Counting the levels of an ion with a frozen exponential core

In the continuum in three dimensions, H = −½∇² + V(r) in atomic units, with V(r) = −3/r − 2(1/r + 1)e^(−2r). For E = −0.04, −0.07 and −0.16, limit the number N(ℓ) of levels below E with angular momentum ℓ, and the total Σ(2ℓ + 1)N(ℓ).

Limits and their constants are rounded outwards to the digits shown (lower ones down, upper ones up), before being turned into whole counts; bounds on q may have an extra margin. The tables' limits and the percentages come from the printed numbers.

In t = ln r, N(ℓ) counts the levels of −d²/dt² − q below −λ², where λ = ℓ + ½ and q = r²(E − V)/0.5. At E = −0.04, q = 6r − 0.08r² + (4r + 4r²)e^(−2r), which peaks at r ≈ 37 and vanishes at 75.0. As q ≤ 112.51 ≤ 11.5², only ℓ ≤ 10 can count (Hardy). Each nodal interval needs its own share of ∫q₊^p dt, where q₊ = max(q, 0) (Bargmann for p = 1, otherwise Glaser–Martin–Grosse–Thirring):
∫q₊ dt ≈ 228.00, times 1/2, gives N ≤ 114.1/λ
∫q₊² dt ≈ 16901, times 3/16, gives N ≤ 3169/λ³
∫q₊⁴ dt ≈ 1.4645×10⁸, times 945/8192, gives N ≤ 16900000/λ⁷
∫√q₊ dt ≈ 34.479, times 2/π, gives N ≤ 21.96, as V is monotonic (Calogero–Cohn)
Solvable wells in t, with y ∝ r^b, give both limits. Morse's c + A(2y − y²) has ⌈(√A − √(λ² − c))/|b| − ½⌉ levels. A negative count means none. Interval arithmetic proves:
(a) Aimed at ℓ = 0, y = r/37 allows q ≥ 110(2y − y²), so N ≥ ⌈9.988 − λ⌉.
(b) Aimed at ℓ = 7, y = r/37 allows q ≤ 12.72 + 100(2y − y²), so N ≤ ⌈9.500 − √(λ² − 12.72)⌉ for λ² > 12.72.
(c) Aimed at ℓ = 0, y = (r/32)^(3/4) allows q ≤ 120(2y − y²), so N ≤ ⌈14.106 − 4λ/3⌉.
The table has the three integral limits that depend on λ, which are to be rounded down, and the lettered ones, which are to be rounded up. Then come the range that all the limits prove, Calogero and Cohn's included, and the true N from a validated node count.
ℓ | p=1 | p=2 | p=4 | (a) | (b) | (c) | proved | N
0 | 228.2 | 25400 | 2170000000 | 9.48 | none | 13.44 | 10–14 | 10
1 | 76.1 | 939 | 990000 | 8.48 | none | 12.11 | 9–13 | 9
2 | 45.7 | 203 | 27700 | 7.48 | none | 10.78 | 8–11 | 8
3 | 32.6 | 73.92 | 2630 | 6.48 | none | 9.44 | 7–10 | 7
4 | 25.4 | 34.8 | 453 | 5.48 | 6.76 | 8.11 | 6–7 | 6
5 | 20.8 | 19.1 | 112 | 4.48 | 5.32 | 6.78 | 5–6 | 5
6 | 17.6 | 11.6 | 34.5 | 3.48 | 4.07 | 5.44 | 4–5 | 4
7 | 15.3 | 7.52 | 12.7 | 2.48 | 2.91 | 4.11 | 3 | 3
8 | 13.5 | 5.17 | 5.28 | 1.48 | 1.79 | 2.78 | 2 | 2
9 | 12.1 | 3.70 | 2.43 | 0.48 | 0.70 | 1.44 | 1 | 1
10 | 10.9 | 2.74 | 1.21 | −0.52 | −0.37 | 0.11 | 0 | 0
The total, 385, is bracketed by 10 + 27 + 40 + 49 + 54 + 55 + 52 + 45 + 34 + 19 = 385 and 14 + 39 + 55 + 70 + 63 + 66 + 65 + 45 + 34 + 19 = 470. For ℓ ≤ 10, Bargmann alone allows 2455, and all the integrals 1126. Numerically, as λ rises from ½, N drops at λ ≈ 1.386, 2.250, 3.144, 4.112, 5.107, 6.107, 7.107, 8.107, 9.107 and 10.107. These have Σλ ≈ 56.534 and Σλ³ ≈ 3155.2, which are 50% and 99.6% of their Lieb–Thirring limits, 114.1 and 3169.

At E = −0.07, q = 6r − 0.14r² + (4r + 4r²)e^(−2r), which peaks at r ≈ 21 and vanishes at 42.9. As q ≤ 64.29 ≤ 8.5², only ℓ ≤ 7 can count. The integrals are about 131.57, 5535.9, 1.5619×10⁷ and 26.348, so N ≤ 65.79/λ, 1038/λ³, 1802000/λ⁷ and 16.78.
(a) Aimed at ℓ = 0, y = r/21 allows q ≥ 62(2y − y²), so N ≥ ⌈7.374 − λ⌉.
(b) Aimed at ℓ = 5, y = r/23 allows q ≤ 1.77 + 65(2y − y²), so N ≤ ⌈7.563 − √(λ² − 1.77)⌉ for λ² > 1.77.
(c) Aimed at ℓ = 0, y = (r/20)^(3/4) allows q ≤ 65(2y − y²), so N ≤ ⌈10.250 − 4λ/3⌉.
ℓ | p=1 | p=2 | p=4 | (a) | (b) | (c) | proved | N
0 | 131.6 | 8310 | 231000000 | 6.87 | none | 9.59 | 7–10 | 8
1 | 43.9 | 308 | 106000 | 5.87 | 6.88 | 8.25 | 6–7 | 7
2 | 26.4 | 66.5 | 2960 | 4.87 | 5.45 | 6.92 | 5–6 | 6
3 | 18.8 | 24.3 | 281 | 3.87 | 4.33 | 5.59 | 4–5 | 5
4 | 14.7 | 11.4 | 48.3 | 2.87 | 3.27 | 4.25 | 3–4 | 4
5 | 11.97 | 6.24 | 11.9 | 1.87 | 2.23 | 2.92 | 2–3 | 3
6 | 10.2 | 3.78 | 3.68 | 0.87 | 1.21 | 1.59 | 1–2 | 2
7 | 8.78 | 2.47 | 1.35 | −0.13 | 0.19 | 0.25 | 0–1 | 1
The total, 204, is bracketed by 7 + 18 + 25 + 28 + 27 + 22 + 13 = 140 and 10 + 21 + 30 + 35 + 36 + 33 + 26 + 15 = 206.

At E = −0.16, q = 6r − 0.32r² + (4r + 4r²)e^(−2r), which peaks at r ≈ 9.4 and vanishes at 18.8. As q ≤ 28.13 ≤ 5.5², only ℓ ≤ 4 can count. The integrals are about 59.250, 1079.46, 575060 and 17.826, so N ≤ 29.63/λ, 202.4/λ³, 66340/λ⁷ and 11.35.
(a) Aimed at ℓ = 3, y = r/9.4 allows q ≥ −0.89 + 29(2y − y²), so N ≥ ⌈4.885 − √(λ² + 0.89)⌉.
(b) Aimed at ℓ = 0, y = r/8.7 allows q ≥ 26(2y − y²), so N ≥ ⌈4.599 − λ⌉.
(c) Aimed at ℓ = 3, y = r/9.4 allows q ≤ 1.36 + 27(2y − y²), so N ≤ ⌈4.697 − √(λ² − 1.36)⌉ for λ² > 1.36.
(d) Aimed at ℓ = 0, y = (r/8.7)^(3/4) allows q ≤ 29(2y − y²), so N ≤ ⌈6.681 − 4λ/3⌉.
ℓ | p=1 | p=2 | p=4 | (a) | (b) | (c) | (d) | proved | N
0 | 59.3 | 1620 | 8500000 | 3.81 | 4.09 | none | 6.02 | 5–7 | 5
1 | 19.8 | 59.98 | 3890 | 3.11 | 3.09 | 3.76 | 4.69 | 4 | 4
2 | 11.9 | 12.96 | 109 | 2.21 | 2.09 | 2.49 | 3.35 | 3 | 3
3 | 8.47 | 4.73 | 10.4 | 1.26 | 1.09 | 1.40 | 2.02 | 2 | 2
4 | 6.59 | 2.23 | 1.78 | 0.28 | 0.09 | 0.36 | 0.69 | 1 | 1
The total, 55, is bracketed by 5 + 12 + 15 + 14 + 9 = 55 and 7 + 12 + 15 + 14 + 9 = 57.

Where the rounded working above lands on a short decimal, the bound is taken one unit further out, to allow for the digits not shown.